Three charges, L = 1 with even parity: bounding the mean inverse distance of particle 2 from particle 3 from both sides by a moment bootstrap

Particles 1 and 2 move with masses 1 and 10 and charges −1 and −1, around a fixed particle 3 of charge 2. The distances of 1 and 2 from 3 are a and b, and from each other u. Throughout, ∇² stands for Σ∇ᵢ²/mᵢ and ∇f·∇g for Σ∇ᵢf·∇ᵢg/mᵢ, summed over the moving particles. E is the lowest level with orbital angular momentum 1 and even parity. In units with ħ = 1, in which the Coulomb energy of unit charges at unit distance is 1,
  H = −∇²/2 + V, with V = −2/a − 2/b + 1/u.
Take it as known from a trial state that E ≤ −5.1257. The trial state's other means are not bounds, however. The task is to bound the mean inverse distance of particle 2 from particle 3 in the exact state, without a basis set.

The configurations are |a − b| ≤ u ≤ a + b. The cosines of the triangle's angles at 1, 2 and 3 are c₁ = (a² + u² − b²)/(2au), c₂ = (b² + u² − a²)/(2bu) and c = (a² + b² − u²)/(2ab). The Cartesian coordinates x₁, y₁, x₂, y₂ are measured from 3. The lowest state with angular momentum 0 about the z axis is unique and has no nodes beyond those that its symmetry forces, so it is χ times a function of a, b and u, where χ = x₁y₂ − y₁x₂. As ∇²χ = 0, ∇²(χf) = χΔf, where Δf = ∇²f + 2∇χ·∇f/χ. Then
  |∇a|² = 1, |∇b|² = 1/10, |∇u|² = 11/10, ∇a·∇b = 0, ∇a·∇u = c₁, ∇b·∇u = c₂/10, Δa = 4/a, Δb = 2/(5b), Δu = 22/(5u).
The quantity to bound is the mean of O = 1/b. In the trial state, which comes from a large variational calculation, this mean is about 5.00 (computed).

Let ψ be the lowest state, ⟨X⟩ the mean of X with weight |ψ|², and g = ∇ ln(ψ/χ). For any function f, ⟨f(H − E)⟩ = 0, which after integrating by parts reads
  ⟨f|g|²/2 + f(V − E) − Δf/4⟩ = 0.
For any vector field Y, integrating by parts gives
  ⟨Y·g + div Y/2⟩ = 0,
where div includes the weight |χ|², so that div(h∇v) = ∇h·∇v + hΔv. Here Y and ∇f must stay bounded near the charges, have no jumps, and grow at most like a power, so that no boundary term is left. The bootstrap keeps a few of these identities, forgets that they come from a wave function, and allows any probability distribution of the configuration and of g that satisfies them. The bound is the most extreme mean of any allowed distribution. An identity that this distribution already satisfies can't improve it alone. One that it violates may not either, if other distributions tie with it. To prove a bound, add the identities with multipliers, so that f and Y become sums, and κ multiplies the virial theorem, ⟨|g|²/2 − V′/2⟩ = 0, where V′ is the derivative of V with respect to a dilation, which multiplies each term by its degree in length. Completing the square in g gives
  ⟨f(V − E) − κV′/2 − Δf/4 + div Y/2 − |Y|²/(2(f + κ))⟩ ≤ 0, provided that f ≥ 0 and f + κ ≥ 0.
As f ≥ 0, this stays true with E raised to −5.1257. Call the function in these brackets U. Then if O + U ≥ C everywhere, ⟨O⟩ ≥ C, and if O − U ≤ C everywhere, ⟨O⟩ ≤ C. “Proved” means that this was verified rigorously for all configurations by Bernstein subdivision. Proved bounds are rounded outwards. Limits are for ε → 0⁺, and a vanishing probability can still add to a mean that is large there. The distributions are rounded, so they meet even the kept identities only to within about 3% of their terms.

Each round scans a list of 26 simple identities for single additions, taking each f with its matching Y. It also looks for groups, by adding all the identities up to some degree and, if they gain, dropping the least useful in turn. It sets aside additions that gain too little, are numerically doubtful, or would bring more than 8 new identities or 18 in all. Of the rest it keeps the one with the largest estimate of ln(old gap/new gap)/(n + 1), even if another has a better bound. Here n is the number of identities added, and the gap is to the trial state's mean of O. Any other additions shown are picked afterwards, and only if their bounds are worse and don't nearly tie. The tests on the distributions also come afterwards, and play no part in the choice.

First the lower bound. Start with (1), (2) and (3):
  (1) f = 1: ⟨|g|²⟩/2 − 2⟨1/a⟩ − 2⟨1/b⟩ + ⟨1/u⟩ − E = 0.
  (2) Y = ∇a: ⟨∇a·g⟩ + 2⟨1/a⟩ = 0.
  (3) Y = ∇b: ⟨∇b·g⟩ + ⟨1/b⟩/5 = 0.
With f = 1.8 and Y = 1.8∇a + 13∇b, ⟨O⟩ ≥ 3.63 is proved.
The allowed distribution with the smallest ⟨O⟩ is about this one (computed), which no wave function has:
  probability 1 at a = 1/ε + 1, b = 1, u = 1/ε (particle 1 far away, in line on the same side of 3), with g = −∇a − 7.22∇b
  probability 2.6ε at a = 1 + ε, b = ε, u = 1 (particle 2 at 3, in line on the same side of 3), with g = −∇a − 7.22∇b
  probability 0.5ε at a = ε, b = 1 + ε, u = 1 (particle 1 at 3, in line on the same side of 3), with g = −∇a − 7.22∇b

Round 1. Some of the candidate identities, tested on this distribution with E = −5.1257:
  (4) The virial theorem, from ⟨[H, G]⟩ = 0 for the generator G of dilations: ⟨|g|²⟩/2 − ⟨1/a⟩ − ⟨1/b⟩ + ⟨1/u⟩/2 = 0.
    Here the left side is 3.11 − 0.50 − 3.60 + 0 ≈ −0.99.
  (5) f = b: ⟨b|g|²⟩/2 − ⟨1/b⟩/10 − 2 − 2⟨b/a⟩ + ⟨b/u⟩ − E⟨b⟩ = 0.
    Here the left side is 3.11 − 0.36 − 2.00 − 1.00 + 0 + 5.13 ≈ 4.88.
  (6) Y = b∇a: ⟨b∇a·g⟩ + 2⟨b/a⟩ = 0.
    Here the left side is −1.00 + 1.00 ≈ 0.00.
  (7) Y = b∇b: ⟨b∇b·g⟩ + 1/4 = 0.
    Here the left side is −0.722 + 0.250 ≈ −0.472.
  (8) f = a: ⟨a|g|²⟩/2 − ⟨1/a⟩ − 2 − 2⟨a/b⟩ + ⟨a/u⟩ − E⟨a⟩ = 0.
    Here the left side tends to +∞.
  (9) Y = a∇a: ⟨a∇a·g⟩ + 5/2 = 0.
    Here the left side tends to −∞.
  (10) Y = a∇b: ⟨a∇b·g⟩ + ⟨a/b⟩/5 = 0.
    Here the left side tends to −∞.
  (11) Y = ∇u: ⟨∇u·g⟩ + 11⟨1/u⟩/5 = 0.
    Here the left side is −0.278 + 0 ≈ −0.278.
Adding identities to those kept so far would give (computed):
  (4): ⟨O⟩ ≥ 4.26
  (5), (6) and (7): ⟨O⟩ ≥ 4.21
  (8), (9) and (10): no gain (meaning under about 1% of what is left to gain)
  (11): no gain
Keep (4). With f = 1.4, Y = ∇a + 5∇b and κ = −0.8, ⟨O⟩ ≥ 4.25 is proved.
The allowed distribution with the smallest ⟨O⟩ is about this one (computed), which no wave function has:
  probability 1 at a = 1/ε + 1, b = 1, u = 1/ε (particle 1 far away, in line on the same side of 3), with g = −1.7∇a − 8.33∇b
  probability 3.3ε at a = 1 + ε, b = ε, u = 1 (particle 2 at 3, in line on the same side of 3), with g = −1.7∇a − 8.33∇b
  probability 0.86ε at a = ε, b = 1 + ε, u = 1 (particle 1 at 3, in line on the same side of 3), with g = −1.7∇a − 8.33∇b

Round 2. Some of the candidate identities, tested on this distribution with E = −5.1257:
  (12) f = u: ⟨u|g|²⟩/2 − 11⟨1/u⟩/10 + 1 − 2⟨u/a⟩ − 2⟨u/b⟩ − E⟨u⟩ = 0.
    Here the left side tends to +∞.
  (13) Y = u∇a: ⟨u∇a·g⟩ + 2⟨u/a⟩ + ⟨c₁⟩/2 = 0.
    Here the left side tends to −∞.
  (14) Y = u∇b: ⟨u∇b·g⟩ + ⟨u/b⟩/5 + ⟨c₂⟩/20 = 0.
    Here the left side tends to −∞.
  (8) as above.
    Here the left side tends to +∞.
  (9) as above.
    Here the left side tends to −∞.
  (10) as above.
    Here the left side tends to −∞.
  (11) as above.
    Here the left side is −0.867 + 0 ≈ −0.867.
  (5) as above.
    Here the left side is 4.91 − 0.43 − 2.00 − 1.72 + 0 + 5.13 ≈ 5.89.
  (6) as above.
    Here the left side is −1.70 + 1.72 ≈ 0.02.
  (7) as above.
    Here the left side is −0.833 + 0.250 ≈ −0.583.
  (15) f = bu: ⟨bu|g|²⟩/2 − 11⟨b/u⟩/10 − ⟨u/b⟩/10 − 2⟨bu/a⟩ + ⟨b⟩ − 2⟨u⟩ − ⟨c₂⟩/20 − E⟨bu⟩ = 0.
    Here the left side tends to +∞.
  (16) Y = bu∇a: ⟨bu∇a·g⟩ + 2⟨bu/a⟩ + ⟨bc₁⟩/2 = 0.
    Here the left side tends to −∞.
  (17) Y = bu∇b: ⟨bu∇b·g⟩ + ⟨u⟩/4 + ⟨bc₂⟩/20 = 0.
    Here the left side tends to −∞.
Adding identities to those kept so far would give (computed):
  (12), (13) and (14): no gain
  (8), (9) and (10): no gain
  (5), (6), (7), (9), (10), (11), (12) and (13): ⟨O⟩ ≥ 4.88
  (15), (16) and (17): no gain
  (11): no gain
Keep (5), (6), (7), (9), (10), (11), (12) and (13). Leaving one of them out would give, for example (computed):
  (5), (6), (7), (10), (11), (12) and (13) alone: ⟨O⟩ ≥ 4.77
  (5), (6), (9), (10), (11), (12) and (13) alone: ⟨O⟩ ≥ 4.78
With f = 0.663 + 3.064b + 0.06u, Y = (0.34 − 0.8a + 2.39b + 0.77u)∇a + (−0.02 + 0.6a + 30b)∇b − 0.05∇u and κ = −0.66, ⟨O⟩ ≥ 4.871 is proved.
One more round was tried, but did not end in a better proved bound.

Now the upper bound. Start with (1), (2) and (3).
With f = 1.8 and Y = 1.8∇a + 23∇b, ⟨O⟩ ≤ 6.37 is proved.
The allowed distribution with the largest ⟨O⟩ is about this one (computed), which no wave function has:
  probability 1 at a = 1/ε + 1, b = 1, u = 1/ε (particle 1 far away, in line on the same side of 3), with g = −∇a − 12.8∇b
  probability 5.4ε at a = 1 + ε, b = ε, u = 1 (particle 2 at 3, in line on the same side of 3), with g = −∇a − 12.8∇b
  probability 0.5ε at a = ε, b = 1 + ε, u = 1 (particle 1 at 3, in line on the same side of 3), with g = −∇a − 12.8∇b

Round 1. Some of the candidate identities, tested on this distribution with E = −5.1257:
  (11) as above.
    Here the left side is 0.280 + 0 ≈ 0.280.
  (4) as above.
    Here the left side is 8.69 − 0.50 − 6.40 + 0 ≈ 1.79.
  (5) as above.
    Here the left side is 8.69 − 0.64 − 2.00 − 1.00 + 0 + 5.13 ≈ 10.18.
  (6) as above.
    Here the left side is −1.00 + 1.00 ≈ 0.00.
  (7) as above.
    Here the left side is −1.28 + 0.25 ≈ −1.03.
  (8) as above.
    Here the left side tends to +∞.
  (9) as above.
    Here the left side tends to −∞.
  (10) as above.
    Here the left side tends to −∞.
Adding identities to those kept so far would give (computed):
  (11): no gain
  (4): ⟨O⟩ ≤ 5.12
  (5), (6) and (7): no gain
  (8), (9) and (10): no gain
Keep (4). With f = 0.005, Y = 0.48∇a + 9.8∇b and κ = 0.95, ⟨O⟩ ≤ 5.124 is proved.
The allowed distribution with the largest ⟨O⟩ is about this one (computed), which no wave function has:
  probability 1 at a = 1/ε, b = 2/ε, u = 1/ε (both far away, in line on the same side of 3), with g = −0.5∇a − 10.3∇b
  probability 5.1ε at a = 1 + ε, b = ε, u = 1 (particle 2 at 3, in line on the same side of 3), with g = −0.5∇a − 10.3∇b
  probability 0.25ε at a = ε, b = 1 + ε, u = 1 (particle 1 at 3, in line on the same side of 3), with g = −0.5∇a − 10.3∇b

Round 2. Some of the candidate identities, tested on this distribution with E = −5.1257:
  (12) as above.
    Here the left side tends to +∞.
  (13) as above.
    Here the left side tends to −∞.
  (14) as above.
    Here the left side tends to −∞.
  (5) as above.
    Here the left side tends to +∞.
  (8) as above.
    Here the left side tends to +∞.
  (10) as above.
    Here the left side tends to −∞.
  (11) as above.
    Here the left side is −0.530 + 0 ≈ −0.530.
  (9) as above.
    Here the left side tends to −∞.
Adding identities to those kept so far would give (computed):
  (12), (13) and (14): no gain
  (5), (8), (10) and (13): ⟨O⟩ ≤ 5.039
  (11): no gain
  (8), (9) and (10): no gain
Keep (5), (8), (10) and (13). With f = 0.0098 + 0.08a + 0.003b, Y = (0.55 + 0.009u)∇a + (10.1 + 0.8a)∇b and κ = 1, ⟨O⟩ ≤ 5.041 is proved.
The allowed distribution with the largest ⟨O⟩ is about this one (computed), which no wave function has:
  probability 0.748 at a = 5.99, b = 0.21, u = 6.2 (in line on opposite sides of 3), with g = −0.41∇a − 10∇b
  probability 0.24 at a = 6.06, b = 0.16, u = 6.22 (in line on opposite sides of 3), with g = −0.41∇a − 10∇b
  probability 0.012 at a = 4, b = 2, u = 6 (in line on opposite sides of 3), with g = −0.45∇a − 9.96∇b
  probability 0.034ε² at a = ε², b = ε + ε², u = ε (both at 3, in line on the same side of 3), with g = −0.54∇a − 10∇b
  probability 0.028ε at a = 0.5 + ε, b = ε, u = 0.5 (particle 2 at 3, in line on the same side of 3), with g = −0.53∇a − 10∇b
  probability 0.027ε at a = 2, b = 1/ε + 1, u = 1/ε + 1 (particle 2 far away, 90° apart as seen from 3), with g = −3∇a

Round 3. Some of the candidate identities, tested on this distribution with E = −5.1257:
  (18) Y = b∇u: ⟨b∇u·g⟩ + 11⟨b/u⟩/5 + ⟨c₂⟩/20 = 0.
    Here the left side is −0.310 + 0.078 + 0.050 ≈ −0.182.
  (12) as above.
    Here the left side is 31.7 − 0.2 + 1.0 − 2.1 − 62.9 + 31.9 ≈ −0.6.
  (14) as above.
    Here the left side is −6.20 + 6.29 + 0.05 ≈ 0.14.
  (11) as above.
    Here the left side is −1.41 + 0.35 ≈ −1.06.
Adding identities to those kept so far would give (computed):
  (18): no gain
  (12) and (14): ⟨O⟩ ≤ 5.026
  (11): ⟨O⟩ ≤ 5.034
Keep (12) and (14). Leaving one of them out would give, for example (computed):
  (12) alone: ⟨O⟩ ≤ 5.038
  (14) alone: no gain
With f = 0.003 + 0.232a + 0.006b + 0.038u, Y = (0.605 + 0.101u)∇a + (9.9 + 2.4a + 0.3u)∇b and κ = 0.97, ⟨O⟩ ≤ 5.028 is proved.
One more round was tried, but did not end in a better proved bound.

Together, 4.871 ≤ ⟨O⟩ ≤ 5.028.